Low levels of a sum of two powers, bounded by tangent power laws

In the continuum in three dimensions, H = −∇² + V(r) (ħ = 1, mass ½), with V(r) = r^(2/3) − 1/r^(2/3). A level (n,ℓ) has n radial nodes and angular momentum ℓ. Bound (0,0), (0,1), (1,0), (1,1), (0,3), (1,2), (0,4), (1,3) and (3,0), with errors relative to each level's kinetic energy.

Bounds are rounded outwards (lower ones down, upper ones up). Errors and gaps come from the printed numbers.

Here V′ = 2(1 + r^(4/3))/(3r^(5/3)) is positive, and V″ = −2(5 + r^(4/3))/(9r^(8/3)). If V is a convex function of h(r), each tangent c + a h lies below V and bounds every level from below, by min–max. Concavity gives upper bounds. Any contact radius t is valid. The tables round the best t, and give the tangent's a and c, the level in the potential a h, and the bound that results. Errors are measured from the middle of the node count's intervals, in the last table.

For h = −1/r, rV″ + 2V′ = 2(1 + 5r^(4/3))/(9r^(5/3)) is positive, so V is convex in h. Then a = 2t^(1/3)/3 + 2t^(5/3)/3 and c = (5t^(2/3) − 1/t^(2/3))/3. The Coulomb levels give E ≥ c − 0.25a²/N², with N = n + ℓ + 1. This is best where t³V′ = 2t^(4/3)/3 + 2t^(8/3)/3 equals 2N².
level | N | t | a | c | level of a h | lower | error
(0,0) | 1 | 1.22 | 1.641 | 1.6110 | −0.6732 | 0.937 | 40%
(0,1) | 2 | 2.3 | 3.5517 | 2.7127 | −0.7884 | 1.924 | 25%
(1,0) | 2 | 2.3 | 3.5517 | 2.7127 | −0.7884 | 1.924 | 65%
(1,1) | 3 | 3.2 | 5.615 | 3.4657 | −0.8758 | 2.589 | 49%
(0,3) | 4 | 4 | 7.778 | 4.067 | −0.945 | 3.12 | 14%
(1,2) | 4 | 4 | 7.778 | 4.067 | −0.945 | 3.12 | 39%
(0,4) | 5 | 4.8 | 10.23 | 4.625 | −1.047 | 3.57 | 12%
(1,3) | 5 | 4.8 | 10.23 | 4.625 | −1.047 | 3.57 | 33%
(3,0) | 4 | 4 | 7.778 | 4.067 | −0.945 | 3.12 | 79%

For h = r², rV″ − V′ = −8(2 + r^(4/3))/(9r^(5/3)) is negative, so V is concave in h. Then a = (1 + t^(4/3))/(3t^(8/3)) and c = 2(t^(2/3) − 2/t^(2/3))/3. The oscillator gives E ≤ c + M√a, with M = 4n + 2ℓ + 3. This is best where t³V′ = 2t^(4/3)/3 + 2t^(8/3)/3 equals 0.5M².
level | M | t | a | c | level of a h | upper | error
(0,0) | 3 | 1.77 | 0.2283991 | 0.064273 | 1.433734 | 1.499 | 37%
(0,1) | 5 | 2.8 | 0.105865 | 0.65321 | 1.62685 | 2.281 | 19%
(1,0) | 7 | 3.6 | 0.071364 | 0.9983 | 1.8700 | 2.869 | 39%
(1,1) | 9 | 4.4 | 0.052644 | 1.2935 | 2.0650 | 3.359 | 29%
(0,3) | 9 | 4.4 | 0.052644 | 1.2935 | 2.0650 | 3.359 | 9.5%
(1,2) | 11 | 5.2 | 0.04111 | 1.557 | 2.230 | 3.79 | 23%
(0,4) | 11 | 5.2 | 0.041108 | 1.5568 | 2.2303 | 3.788 | 7.6%
(1,3) | 13 | 5.9 | 0.03420 | 1.768 | 2.404 | 4.18 | 20%
(3,0) | 15 | 6.6 | 0.02910 | 1.967 | 2.559 | 4.53 | 36%

For h = r, V″ = −2(5 + r^(4/3))/(9r^(8/3)) is negative, so V is concave in h. Then a = 2(1 + t^(4/3))/(3t^(5/3)) and c = (t^(2/3) − 5/t^(2/3))/3. By scaling, E ≤ c + ε a^(2/3), where ε is a node-count bound for −∇² + r.
level | ε | t | a | c | level of a h | upper | error
(0,0) | 2.3382 | 1.64 | 0.85762 | −0.7349 | 2.1106 | 1.376 | 20%
(0,1) | 3.3613 | 2.6 | 0.62043 | −0.2512 | 2.4451 | 2.194 | 8.6%
(1,0) | 4.088 | 3.4 | 0.53007 | 0.0166 | 2.6775 | 2.695 | 20%
(1,1) | 4.8845 | 4.2 | 0.474175 | 0.2275 | 2.9702 | 3.198 | 12%
(0,3) | 5.051 | 4.3 | 0.46860 | 0.2512 | 3.0473 | 3.299 | 3.6%
(1,2) | 5.6298 | 4.9 | 0.439664 | 0.3839 | 3.2552 | 3.640 | 9.1%
(0,4) | 5.7945 | 5.1 | 0.43142 | 0.4251 | 3.3084 | 3.734 | 2.7%
(1,3) | 6.3322 | 5.7 | 0.40986 | 0.5413 | 3.4939 | 4.036 | 7.1%
(3,0) | 6.7868 | 6.2 | 0.3948 | 0.631 | 3.652 | 4.29 | 17%

A validated node count gives the true levels. They are shown with the gap between the best bounds above, the uncertified kinetic energy and mean radius, and the local power 1 + rV″/V′ there:
level | E between | envelope gap | ⟨T⟩ | ⟨r⟩ | power
(0,0) | 1.2273 and 1.2274 | 60% | 0.731 | 1.62 | 0.21
(0,1) | 2.1241 and 2.1242 | 33% | 0.816 | 2.63 | 0.38
(1,0) | 2.5158 and 2.5159 | 85% | 0.911 | 3.33 | 0.44
(1,1) | 3.0741 and 3.0742 | 61% | 0.994 | 4.17 | 0.49
(0,3) | 3.2626 and 3.2627 | 18% | 1.01 | 4.35 | 0.50
(1,2) | 3.5417 and 3.5418 | 48% | 1.08 | 4.95 | 0.53
(0,4) | 3.7039 and 3.7040 | 15% | 1.10 | 5.12 | 0.53
(1,3) | 3.9535 and 3.9536 | 40% | 1.16 | 5.70 | 0.55
(3,0) | 4.088 and 4.089 | 96% | 1.22 | 6.15 | 0.56

Of the eight steps between these levels in order of energy, the envelopes prove (0,0) < (0,1). Convexity in −1/r itself (Baumgartner–Grosse–Martin) puts (1,0) above (0,1), (1,2) above (0,3) and (1,3) above (0,4), in fact by 0.39, 0.28 and 0.25. Concavity in r² puts (1,1) below (0,3) and (1,2) below (0,4), in fact by 0.19 and 0.16.